Magnetization steps of spins 3/2 on a butterfly with four outer sites

All 8 sites have spin s = 3/2. H = Σ J Sᵢ·Sⱼ over 13 bonds:
J = 2 on 1–5, 1–6, 2–7, 2–8, 3–5, 3–7, 4–6, 4–8
J = 1 on 1–2, 1–3, 1–4, 2–3, 2–4
Bound the lowest energy E(S) of each total spin. With M the total Sᶻ, which M are provably the ground state's in H − hM?

Bounds on E(S) are rounded outwards (lower ones down, upper ones up), and the largest ε is rounded up. Gaps, steps and percentages come from the printed numbers.

The polarized state has E(12) = 5×2.25 + 8×4.5 = 47.25. A magnon Σ uᵢS⁻ᵢ lowers this by ε if εuᵢ = Σⱼ J sⱼ(uᵢ − uⱼ). Here Σⱼ J sⱼ is 10.5 on {1,2}, 9 on {3,4} and 6 on {5,6,7,8}, which leads to ε(ε − 3)(ε − 6)(ε − 12)³(ε² − 18ε + 54) = 0. The largest ε is the top root of ε² − 18ε + 54, just under 14.1962. With each spin split into 2s spins 1/2, magnons are bosons whose hard cores and SᶻSᶻ repulsion (J > 0) only raise the energy, so E(12 − k) ≥ 47.25 − 14.1962k, and ε is the saturation field.

For S = 3, split H − 3.75M into solvable pieces, whose minima add up to a lower bound. S(A) sums the spins on the sites A, and a ⊗ b → c gives the sizes of two spins and of their sum. M′ is a piece's own M:
  0.5 S₁·S(5,6) − 1.25M′ is least at 3/2 ⊗ 3 → 3/2: 0.5×(−6) − 1.25×(3/2) = −4.875; likewise S₂·S(7,8)
  0.5 S₁·S(2,5,6) is least at 3/2 ⊗ 9/2 → 3: 0.5×(−8.25) = −4.125; likewise S₂·S(1,7,8)
  S₃·S(5,7) − 1.25M′ is least at 3/2 ⊗ 3 → 3/2: −6 − 1.25×(3/2) = −7.875; likewise S₄·S(6,8)
  0.5 S(1,3,5)² − 1.25M′ is least at spin 1/2: 0.5×0.75 − 1.25×(1/2) = −0.25; likewise S(1,4,6)², S(2,3,7)² and S(2,4,8)²
Bonds in several pieces get their full J: 2×0.5 = 1 on 1–2; 1 + 2×0.5 = 2 on 1–5; 2×1 = 2 on 3–5 (and bonds equivalent by symmetry). The pieces' fields total 3×1.25 = 3.75 on every site. Subtract the squares' s(s+1) terms, 22.5. The sum is −2×4.875 − 2×4.125 − 2×7.875 − 4×0.25 − 22.5 = −57.25, so at M = S, E(S) ≥ −57.25 + 3.75S.

A moment bound minimizes ⟨H⟩ requiring only ⟨O†O⟩ ≥ 0 for spin polynomials O of a given degree (at degree 3, scalars and vectors on connected sites), and that S² acts as S(S+1) in the moments used. From degree 2 it also uses two facts about a sector's lowest state: ⟨[H, Sᵢ·Sⱼ×Sₖ]⟩ = 0, and ⟨[O, [H, O]]⟩ ≥ 0 for O = Σ c Sᵢ·Sⱼ. At S = 3 the sizes are 10 (<0.1 s), 128 (0.1 s) and 645 (0.5 s) moments. Certified bounds on E(S), with the pieces retuned for each S:
S | multiplets | magnons ≥ | pieces ≥ | degree 1 ≥ | degree 2 ≥ | degree 3 ≥ | trial ≤
11 | 7 | 33.053 | 31.687 | 17.546 | 32.842 | 33.053 | 33.054
10 | 28 | 18.857 | 16.875 | 6.249 | 19.907 | 20.246 | 20.249
9 | 84 | 4.661 | 3.907 | −3.751 | 8.474 | 8.918 | 8.931
8 | 202 | −9.535 | −7.750 | −12.751 | −1.469 | −0.883 | −0.834
7 | 406 | −23.731 | −18.250 | −20.751 | −10.169 | −9.422 | −9.036
6 | 700 | −37.928 | −26.750 | −27.751 | −17.767 | −17.014 | −16.634
5 | 1044 | −52.124 | −35.139 | −33.751 | −24.285 | −23.513 | −22.936
4 | 1351 | −66.320 | −41.084 | −38.751 | −29.726 | −28.970 | −28.492
3 | 1505 | −80.516 | −46.000 | −42.751 | −34.081 | −33.367 | −32.822
2 | 1400 | −94.712 | −47.250 | −45.694 | −37.274 | −36.646 | −36.369
1 | 1000 | −108.909 | −47.250 | −46.948 | −39.042 | −38.555 | −38.360
0 | 364 | −123.105 | −47.250 | −46.177 | −38.927 | −38.654 | −38.241

Relative to the spectrum's width, about 47.25 + 38.36 = 85.61, the worst gaps to the trial energies are 99.1% for magnons (at S = 0), 15% for pieces (at S = 3), 18% for degree 1 (at S = 11), 1.6% for degree 2 (at S = 5) and 0.67% for degree 3 (at S = 5).

M = S is lowest wherever its trial energy − hS is below the lower bound − hS′ of every other spin S′. That proves these steps below saturation:
  M = 1 between h = −38.36 + 38.654 = 0.294 and −36.646 + 38.36 = 1.714
  M = 2 between h = −36.369 + 38.555 = 2.186 and −33.367 + 36.369 = 3.002
  M = 3 between h = −32.822 + 36.646 = 3.824 and −28.97 + 32.822 = 3.852
  M = 4 between h = −28.492 + 33.367 = 4.875 and −23.513 + 28.492 = 4.979
  M = 6 between h = −16.634 + 23.513 = 6.879 and −9.422 + 16.634 = 7.212
  M = 7 between h = −9.036 + 17.014 = 7.978 and −0.883 + 9.036 = 8.153
  M = 8 between h = −0.834 + 9.422 = 8.588 and 8.918 + 0.834 = 9.752
  M = 9 between h = 8.931 + 0.883 = 9.814 and 20.246 − 8.931 = 11.315
  M = 10 between h = 20.249 − 8.918 = 11.331 and 33.053 − 20.249 = 12.804
  M = 11 between h = 33.054 − 20.246 = 12.808 and 47.25 − 33.054 = 14.196
The widest of these, at 3/4 of the full M, spans 11% of the saturation field. The table leaves M = 0 and 5 undecided.